Shooting with a truncated series for a quadratic-plus-sextic potential in four dimensions

(a) A particle in four dimensions has H = −∇² + V with V = r⁶/20 + r²/4 (ħ²/2m = 1). E₀ is its lowest energy. Enclose E₀ with a few terms of a Taylor series.
(b) As in (a), with V = r⁶/20 + r²/2.
(c) As in (a), with V = r⁶/20 + 9r².

Bounds are rounded outwards (lower ones down, upper ones up). Gaps and percentages come from the rounded numbers as printed.

(a) The ground state has no node, so work among radial states. Here ∇²ψ = ψ″ + 3ψ′/r, with weight r³.

Solve (H − E)Pφ = 0 by a series P = Σcₙrⁿ with c₀ = 1, and cut it off, leaving (H − E)Pφ = Rφ. If P > 0 and R ≥ 0, Barta's inequality gives E₀ ≥ E. If R ≤ 0 up to a first zero of P, then Pφ cut off there is a trial state, and E₀ ≤ E.

With E = 3 and φ = e^(−3r²/4), n(n + 2)cₙ = (3n − 3)cₙ₋₂ − 2cₙ₋₄ + (1/20)cₙ₋₈. So c₂ = 3/8 and c₄ = (27/8 − 2)/24 = 11/192. Stopping there,
  P = 11r⁴/192 + 3r²/8 + 1 > 0
  R = 11r¹⁰/3840 + 3r⁸/160 − 31r⁶/480 + 7r⁴/64 = r⁴(r² − 2)²(11r²/3840 + 7/256) + 11r⁸/3840 + r⁶/30 ≥ 0
so E₀ ≥ 3.

With E = 19/5 and φ = e^(−r²/2), n(n + 2)cₙ = (2n − 19/5)cₙ₋₂ − (3/4)cₙ₋₄ + (1/20)cₙ₋₈. So c₂ = (1/5)/8 = 1/40 and c₄ = (21/200 − 3/4)/24 = −43/1600. Stopping there,
  P(3) = 1 + 9/40 − 3483/1600 < 0
  −R = 43r¹⁰/32000 − r⁸/800 − 449r⁶/6400 + 1913r⁴/8000 = (43/32000)r⁶(r² − 4)² + (19/2000)r⁴(r² − 5)² + 107r⁶/32000 + 13r⁴/8000 ≥ 0 up to r = 3
so E₀ ≤ 19/5 = 3.8.

So 3.00 ≤ E₀ ≤ 3.80, a gap of 23% of the zero-point energy. Numerically (uncertified) E₀ ≈ 3.427. On the same scale the lower bound misses it by 12%, and the upper by 11%.

(b) With E = 10/3 and φ = e^(−3r²/4), n(n + 2)cₙ = (3n − 10/3)cₙ₋₂ − (7/4)cₙ₋₄ + (1/20)cₙ₋₈. So c₂ = (8/3)/8 = 1/3 and c₄ = (26/9 − 7/4)/24 = 41/864. Stopping there,
  P = 41r⁴/864 + r²/3 + 1 > 0
  R = 41r¹⁰/17280 + r⁸/60 − 571r⁶/17280 + 73r⁴/648 = r⁴(r² − 2)²(41r²/17280 + 113/4320) + 1073r⁶/17280 + 13r⁴/1620 ≥ 0
so E₀ ≥ 10/3 > 3.33.

With E = 21/5 and φ = e^(−r²/2), n(n + 2)cₙ = (2n − 21/5)cₙ₋₂ − (1/2)cₙ₋₄ + (1/20)cₙ₋₈. So c₂ = (−1/5)/8 = −1/40 and c₄ = (−19/200 − 1/2)/24 = −119/4800. Stopping there,
  P(3) = 1 − 9/40 − 3213/1600 < 0
  −R = 119r¹⁰/96000 + r⁸/800 − 599r⁶/9600 + 1447r⁴/8000 = r⁴(r² − 4)²(119r²/96000 + 67/6000) + 341r⁶/48000 + 53r⁴/24000 ≥ 0 up to r = 3
so E₀ ≤ 21/5 = 4.2.

So 3.33 ≤ E₀ ≤ 4.20, a gap of 23% of the zero-point energy. Numerically (uncertified) E₀ ≈ 3.850. On the same scale the lower bound misses it by 14%, and the upper by 9.1%.

(c) With E = 12 and φ = e^(−3r²/2), n(n + 2)cₙ = (6n − 12)cₙ₋₂ + (1/20)cₙ₋₈. So c₂ = 0/8 = 0 and c₄ = 0/24 = 0. Stopping there,
  P = 1 > 0
  R = r⁶/20 ≥ 0
so E₀ ≥ 12.

With E = 61/5 and φ = e^(−3r²/2), n(n + 2)cₙ = (6n − 61/5)cₙ₋₂ + (1/20)cₙ₋₈. So c₂ = (−1/5)/8 = −1/40 and c₄ = (−59/200)/24 = −59/4800. Stopping there,
  P(4) = 1 − 2/5 − 236/75 < 0
  −R = 59r¹⁰/96000 + r⁸/800 − r⁶/20 + 7021r⁴/24000 = r⁴(r² − 5)²(59r²/96000 + 71/9600) + 11r⁶/1280 + 5167r⁴/48000 ≥ 0 up to r = 4
so E₀ ≤ 61/5 = 12.2.

So 12.000 ≤ E₀ ≤ 12.200, a gap of 1.7% of the zero-point energy. Numerically (uncertified) E₀ ≈ 12.0435. On the same scale the lower bound misses it by 0.36%, and the upper by 1.3%.